The ground-state spin of Cr₈Cu₄ as a cubane inside an eight-membered ring

Sites 1…5, 7, 9, 11 are Cr³⁺ (s = 3/2); sites 6, 8, 10, 12 are Cu²⁺ (s = 1/2). H = Σ J Sᵢ·Sⱼ over 26 bonds (model values, cm⁻¹):
J = 12 on 1–2, 1–3, 1–4, 2–3, 2–4, 3–4
J = 10 on 1–6, 1–12, 2–6, 2–8, 3–8, 3–10, 4–10, 4–12, 5–6, 5–12, 6–7, 7–8, 8–9, 9–10, 10–11, 11–12
J = 6 on 1–5, 2–7, 3–9, 4–11
Without diagonalizing, which total spin from 0 to 14 has the least energy E(S)? M is the total Sᶻ.

Bounds are rounded outwards (lower ones down, upper ones up). Differences and the percentage come from the printed bounds.

Lieb–Mattis fails on the loop 1–2–3–1, with its 3 antiferromagnetic bonds. A best collinear state turns 3, 4, 5, 6, 8, 11 down and frustrates 1–2, 1–12, 2–7, 3–4, 3–8, 4–11, 5–6, 9–10, for an energy −336 + 2×111 = −114 and |M| = 0. Others tie with it at |M| = 4 and 5. A matrix-product state certifies E(2) ≤ −188.25. Any sector with a lower bound above that is out.

Split H − 43M into solvable pieces and their symmetry images, whose minima add up to a lower bound. S(A) sums the spins on the sites A, and a ⊗ b → c gives the sizes of two spins and of their sum. M′ is a piece's own M:
  7 S₅·S₆ − 14M′ is least at 3/2 ⊗ 1/2 → 1: 7×(−1.25) − 14×1 = −22.75; likewise S₅·S₁₂, S₆·S₇, S₇·S₈, S₈·S₉, S₉·S₁₀, S₁₀·S₁₁ and S₁₁·S₁₂
  7 S₆·S(1,2) is least at 1/2 ⊗ 3 → 5/2: 7×(−2) = −14; likewise S₈·S(2,3), S₁₀·S(3,4) and S₁₂·S(1,4)
  1.5 S(1,5,6)² − 7.5M′ is least at spin 3/2: 1.5×3.75 − 7.5×(3/2) = −5.625 [8 images]
  6 S(1,2,3,4)² − 28M′ is least at spin 2: 6×6 − 28×2 = −20
Bonds in several pieces get their full J: 2×3 = 6 on 1–5; 7 + 3 = 10 on 1–6, 5–6 (and bonds equivalent by symmetry). The pieces' fields total 28 + 2×7.5 = 43 on 1, 2, 3, 4; 2×14 + 2×7.5 = 43 on 5…12. Subtract the squares' s(s+1) terms, 189. The sum is −8×22.75 − 4×14 − 8×5.625 − 20 − 189 = −492, so at M = S, E(S) ≥ −492 + 43S. That reaches −188.25 at S ≈ 7.06, and excludes S ≥ 8.

A moment bound minimizes ⟨H⟩ requiring only ⟨O†O⟩ ≥ 0 for spin polynomials O of a given degree (at degree 3, scalars and vectors on connected sites), and that S² acts as S(S+1) in the moments used. Optimality adds two facts about a sector's lowest state: ⟨[H, Sᵢ·Sⱼ×Sₖ]⟩ = 0, and ⟨[O, [H, O]]⟩ ≥ 0 for O = Σ c Sᵢ·Sⱼ. Certified bounds on E(S) (costs are for S = 2), with a dash where one wasn't run:
S | multiplets | degree 1 (13 moments, <0.1 s) ≥ | degree 2 (294, 0.2 s) ≥ | + optimality (294, 0.3 s) ≥ | + degree 3 (2114, 8 s) ≥ | trial ≤
0 | 5128 | −231.00 | −192.20 | −190.97 | −186.42 | –
1 | 14,197 | −246.31 | −195.09 | −193.97 | −189.47 | −184.95
2 | 20,135 | −254.99 | −197.51 | −196.12 | −191.75 | −188.25
3 | 22,078 | −260.72 | −197.84 | −196.25 | −191.95 | −188.11
4 | 20,402 | −262.43 | −194.38 | −192.84 | −188.62 | −185.63
5 | 16,379 | −258.04 | −183.87 | – | – | –
6 | 11,553 | −245.23 | −163.30 | – | – | –
7 | 7172 | −222.84 | −132.54 | – | – | –
The spins not listed are already excluded.

Degree 1 removes none; degree 2 removes S = 5, 6 and 7; optimality removes none; degree 3 removes S = 0. E(2) is enclosed to 3.5 cm⁻¹ (1.9% of 188.25). The bounds don't decide among S = 1 to 4. The trial energy for S = 3 is 0.14 cm⁻¹ above that for 2, and E(3) is enclosed to 3.84.

Uncertified mean ⟨Sᶻᵢ⟩ at M = S = 2 in the last relaxation (trial state in brackets): 0.005 (0.01) on {1,2,3,4}, 0.78 (0.78) on {5,7,9,11}, −0.28 (−0.29) on {6,8,10,12}. Over all sites they add up to M, apart from rounding.